Effective mass along ∇x from the ground state's density, in a hexagonal lattice with plane group p3m1

In the infinite continuum, H = −∇² + (∇²√ρ)/√ρ has ground state √ρ, where

ρ = 1 − 0.15 C₁ + 0.15 C₂ − 0.04 C₃
C₁ = cos x + cos y + cos(x − y)
C₂ = sin x − sin y − sin(x − y)
C₃ = cos(2x − y) + cos(x − 2y) + cos(x + y)

The coordinates are the phases of the reciprocal basis vectors, in which ∇² = ∂x² + ∂x∂y + ∂y². For small k along ∇x the lowest band is φ|k|². Bound φ = m/m*, which is also a mean-field condensate's superfluid fraction at this density.

Bounds are rounded outwards (lower ones down, upper ones up). Percentages come from the printed numbers.

For periodic u, the state √ρ exp(iκ(x + u)) has energy κ²J, where J = ⟨ρ|∇(x + u)|²⟩ is a mean over the cell. The best u is exact to order κ², so φ = min J. Subdividing the cell proves 0.42 ≤ ρ ≤ 1.5, so φ ≥ 0.42. By Cauchy–Schwarz, any conserved current also gives a lower bound. A uniform one gives φ ≥ 1/⟨1/ρ⟩ ≥ 0.92. At fixed x, ρ averages to 1 − 0.15 cos x + 0.15 sin x, so the best u(x) gives the harmonic mean of that, φ ≤ 0.978.

Any u has a residual r = ∇·ρ∇(x + u), and correcting it would lower J by exactly ⟨r (−∇·ρ∇)⁻¹ r⟩. Replacing ρ there by its extremes puts the minimum between J − R/0.42 and J − R/1.5, where R = ⟨r (−∇²)⁻¹ r⟩. These 17 waves are needed, with −∇²f = tf:

wave | t | mean square
f₁ = cos x | 1 | 1/2
f₂ = sin x | 1 | 1/2
f₃ = cos y + cos(x − y) | 1 | 1
f₄ = sin y + sin(x − y) | 1 | 1
f₅ = sin(2x − y) + sin(x + y) | 3 | 1
f₆ = cos(2x − y) + cos(x + y) | 3 | 1
f₇ = cos(x − 2y) | 3 | 1/2
f₈ = cos 2x | 4 | 1/2
f₉ = sin 2x | 4 | 1/2
f₁₀ = cos 2y + cos(2x − 2y) | 4 | 1
f₁₁ = sin 2y + sin(2x − 2y) | 4 | 1
f₁₂ = cos(3x − y) + cos(2x + y) | 7 | 1
f₁₃ = sin(3x − y) + sin(2x + y) | 7 | 1
f₁₄ = cos(3x − 2y) + cos(x + 2y) | 7 | 1
f₁₅ = sin(3x − 2y) + sin(x + 2y) | 7 | 1
f₁₆ = cos(2x − 3y) + cos(x − 3y) | 7 | 1
f₁₇ = sin(2x − 3y) − sin(x − 3y) | 7 | 1

∇x·∇C₁ = −f₂ − 0.5 f₄, ∇x·∇C₂ = f₁ − 0.5 f₃ and ∇x·∇C₃ = −1.5 f₅. So u = 0 has r = 0.15 f₁ + 0.15 f₂ − 0.075 f₃ + 0.075 f₄ + 0.06 f₅ and R = 0.15²×(1/2)/1 + 0.15²×(1/2)/1 + 0.075²×1/1 + 0.075²×1/1 + 0.06²×1/3 ≈ 0.03495, giving 0.916 ≤ φ ≤ 0.977, which gains nothing from below. Next vary u in f₁, f₂, f₃ and f₄.

−∇·(C₁∇f₁) = (1/4) f₃ + (3/4) f₆ + f₈
−∇·(C₂∇f₁) = (1/4) f₄ − (3/4) f₅ + f₉
−∇·(C₃∇f₁) = −(1/4) f₃ + (1/2) f₁₀ + (5/4) f₁₂
−∇·(C₁∇f₂) = (1/4) f₄ + (3/4) f₅ + f₉
−∇·(C₂∇f₂) = −(1/4) f₃ + (3/4) f₆ − f₈
−∇·(C₃∇f₂) = (1/4) f₄ + (1/2) f₁₁ + (5/4) f₁₃
−∇·(C₁∇f₃) = (1/2) f₁ + (1/4) f₃ + (3/4) f₆ + (3/2) f₇ + f₁₀
−∇·(C₂∇f₃) = −(1/2) f₂ + (1/4) f₄ + (3/4) f₅ − f₁₁
−∇·(C₃∇f₃) = −(1/2) f₁ − (1/4) f₃ + f₈ + (1/2) f₁₀ + (5/4) f₁₄ + (5/4) f₁₆
−∇·(C₁∇f₄) = (1/2) f₂ − (1/4) f₄ + (3/4) f₅ + f₁₁
−∇·(C₂∇f₄) = (1/2) f₁ + (1/4) f₃ − (3/4) f₆ − (3/2) f₇ + f₁₀
−∇·(C₃∇f₄) = (1/2) f₂ − (1/4) f₄ + f₉ − (1/2) f₁₁ + (5/4) f₁₅ + (5/4) f₁₇

With coefficients c₁, c₂, c₃ and c₄, J = 1 − 0.15 c₁ − 0.15 c₂ + 0.15 c₃ − 0.15 c₄ + 0.5 c₁² − 0.055 c₁c₃ + 0.075 c₁c₄ + 0.5 c₂² − 0.075 c₂c₃ − 0.095 c₂c₄ + 0.9725 c₃² + 0.075 c₃c₄ + 1.0475 c₄². Near its minimum, u = 0.14 f₁ + 0.15 f₂ − 0.07 f₃ + 0.08 f₄ has J ≈ 0.96713 and
r = 0.00015 f₁ + 0.00235 f₂ − 0.00045 f₃ − 0.0043 f₄ + 0.1095 f₅ + 0.00225 f₇ + 0.0407 f₈ + 0.0047 f₉ − 0.0211 f₁₀ + 0.0029 f₁₁ + 0.007 f₁₂ + 0.0075 f₁₃ − 0.0035 f₁₄ + 0.004 f₁₅ − 0.0035 f₁₆ + 0.004 f₁₇.
Then R ≈ 0.004365 (its largest parts being 92% from f₅, 4.7% from f₈ and 2.5% from f₁₀), so 0.9567 ≤ φ ≤ 0.9643. The best u has the symmetry of ∇x·∇ρ, and all such waves up to a cutoff give:

symmetrized waves in u | J ≤ | φ ≥ | φ ≤ | width/(1 − φ) | time
7 with t ≤ 3 | 0.96298 | 0.96195 | 0.96270 | 2.0% | 4 ms
17 with t ≤ 7 | 0.962498 | 0.962412 | 0.962474 | 0.17% | 0.7 ms
40 with t ≤ 19 | 0.96245578 | 0.96245459 | 0.96245545 | 0.0023% | 2 ms

So 1.03900913 ≤ m*/m ≤ 1.03901006. Second order in ρ − 1 gives 1 − 0.03495, which is provably too high, by about 6.9% of 1 − φ.

Changing the modulation gives:

ρ | second order | certified φ
1 − 0.075 C₁ + 0.075 C₂ − 0.02 C₃ | 0.9913 | [0.9910, 0.9911]
1 + 0.075 C₁ − 0.075 C₂ + 0.02 C₃ | 0.9913 | [0.9913, 0.9914]
1 + 0.15 C₂ − 0.04 C₃ | 0.9819 | [0.9801, 0.9802]
1 − 0.15 C₁ − 0.04 C₃ | 0.9819 | [0.9792, 0.9793]
1 − 0.15 C₁ + 0.15 C₂ | 0.9663 | [0.9662, 0.9663]